Consistent marginals for the spin-(½, 1) Kitaev–Heisenberg bond-alternating chain with rhombic anisotropy and a field along z

Each cell n ∈ ℤ has spins aₙ and bₙ of lengths ½ and 1 (ħ = 1), and

H = Σₙ [aₙ·bₙ + aˣₙbˣₙ − 2 bₙ·aₙ₊₁ + bᶻₙaᶻₙ₊₁ − 0.5 [(bˣₙ)² − (bʸₙ)²] − 1.5 (aᶻₙ + bᶻₙ)].

Bound the ground-state energy per cell, e, by requiring a cluster's density matrix to look translation invariant.

Gaps and percentages come from the printed, rounded numbers, unless stated otherwise.

On the consecutive sites b₁, a₂, b₂, a₃, b₃ (written b₁…b₃), sharing each term equally among its copies gives

K = (1/2) (a₂·b₂ + a₃·b₃ + aˣ₂bˣ₂ + aˣ₃bˣ₃ + bᶻ₁aᶻ₂ + bᶻ₂aᶻ₃) − b₁·a₂ − b₂·a₃ − (1/6) [(bˣ₁)² − (bʸ₁)² + (bˣ₂)² − (bʸ₂)² + (bˣ₃)² − (bʸ₃)²] − (3/4) (aᶻ₂ + aᶻ₃) − (1/2) (bᶻ₁ + bᶻ₂ + bᶻ₃),

whose translates add up to H. The sectors of K begin at −3.00032 for even parity of the number of steps down from all spins up and −2.966 for odd. So e ≥ −3.0004 (bounds are verified and rounded outwards). Averaged over translations, the true state has the same reduced density matrix (marginal) on b₁a₂b₂ and b₂a₃b₃, and minimizing ⟨K⟩ under that condition raises the bound to −2.9229. To see what matters, each row below requires one more operator to have the same mean on all its copies in the cluster. Each was picked for its gain and simplicity, from up to 13 tried at that step.

operator | copies' means in the previous optimal density matrix | e ≥ | part of the full gain so far | lost if only this row is dropped (from unrounded values)
bᶻₙ | 0.74, 0.32, 0.53 | −2.9522 | 62% | 19%
aᶻₙ(bᶻₙ)² | 0.019, −0.036 | −2.9486 | 67% | 1%
(bᶻₙ)²aᶻₙ₊₁ | −0.004, 0.064 | −2.9413 | 76% | under 0.1%
(bˣₙ)² − (bʸₙ)² | 0.42, 0.31, 0.40 | −2.9341 | 86% | 15%
bₙ·aₙ₊₁ | 0.470, 0.457 | −2.9316 | 89% | 8%
bᶻₙaᶻₙ₊₁ | 0.015, 0.034 | −2.9292 | 92% | 5%
(bᶻₙ)²(bˣₙ₊₁)² | 0.555, 0.573 | −2.9273 | 94% | 3%

The multipliers of these conditions add terms that cancel between translates. Rounded, they give the certificate

K′ = 0.5 a₂·b₂ + 0.5 a₃·b₃ + 0.5 aˣ₂bˣ₂ + 0.5 aˣ₃bˣ₃ − 0.37 b₁·a₂ − 1.63 b₂·a₃ + 0.17 bᶻ₁aᶻ₂ + 0.83 bᶻ₂aᶻ₃ + 0.04 [(bˣ₁)² − (bʸ₁)²] − 0.42 [(bˣ₂)² − (bʸ₂)²] − 0.12 [(bˣ₃)² − (bʸ₃)²] − 0.75 aᶻ₂ − 0.75 aᶻ₃ + 0.01 bᶻ₁ − 1.09 bᶻ₂ − 0.42 bᶻ₃ + 0.1 aᶻ₂(bᶻ₂)² − 0.1 aᶻ₃(bᶻ₃)² − 0.17 (bᶻ₁)²(bˣ₂)² + 0.17 (bᶻ₂)²(bˣ₃)².

The multiplier of (bᶻₙ)²aᶻₙ₊₁ rounds to zero. The sectors of K′ begin at −2.928 for even parity and −2.92984 for odd. So e ≥ −2.9299. The last row's −2.9273 uses the multipliers before rounding, and the full −2.9229 uses all the conditions, in separate certificates.

Matrix-product states of bond dimension χ give e ≤ −2.9136 (χ = 2) and −2.9145 (χ = 4 to 32). The best product state found has −2.8534, so the correlation energy is about 0.0611. The table's three lower bounds impose no condition, equal means for the terms of H, and equal marginals. The gap from the third to −2.9145 is given relative to the correlation energy.

best cluster tried of each length | states | no condition | terms of H | marginals | gap | time
a₁b₁a₂ | 12 | −3.262 | −3.037 | −3.037 | 200% | 0.04 s
a₁…b₂ | 36 | −3.012 | −2.942 | −2.939 | 40% | 0.04 s
b₁…b₃ | 108 | −3.0004 | −2.929 | −2.9229 | 14% | 0.1 s
a₁…b₃ | 216 | −2.962 | −2.9236 | −2.9211 | 11% | 0.4 s
a₁…a₄ | 432 | −2.988 | −2.9198 | −2.9161 | 2.6% | 4 s

Hence −2.9161 ≤ e ≤ −2.9145. The lower bound comes from the marginals on a₁…a₄, by a separate certificate that is not printed. On a₁…a₄, operators outside H close 70% of the gap left at −2.9198.

uncertified mean (a selection) | optimum on 5 spins | on 7 | trial state
aₙ·bₙ | −0.459 | −0.428 | −0.429
aˣₙbˣₙ | −0.370 | −0.370 | −0.372
bₙ·aₙ₊₁ | 0.468 | 0.469 | 0.469
bᶻₙaᶻₙ₊₁ | 0.035 | 0.050 | 0.051
(bˣₙ)² − (bʸₙ)² | 0.366 | 0.387 | 0.392
aᶻₙ | 0.150 | 0.162 | 0.161
bᶻₙ | 0.524 | 0.529 | 0.525
aᶻₙ(bᶻₙ)² | 0.048 | 0.068 | 0.070

The optimum has entropy 0.62 bits on b₁…b₃ but 1.18 on b₁a₂b₂, a drop that no translation-invariant state can have. On a₁…a₄ the drop is 0.19 bits.

With coefficient g on O = aᶻₙ + bᶻₙ, equal marginals within a₁…b₃ and freshly optimized trial states with χ ≤ 16 give:

g | e ≥ | e ≤ | product state | gap | ⟨O⟩ at the optimum | in the trial state
−0.375 | −2.4311 | −2.4295 | −2.3029 | 1.3% | 0.186 | 0.176
−0.75 | −2.5339 | −2.5278 | −2.4145 | 5.4% | 0.355 | 0.347
−1.5 | −2.9211 | −2.9145 | −2.8534 | 11% | 0.697 | 0.686
−2.25 | −3.5787 | −3.5710 | −3.5662 | 160% | 1.049 | 1.087
−3 | −4.5831 | −4.5810 | −4.5416 | 5.3% | 1.451 | 1.456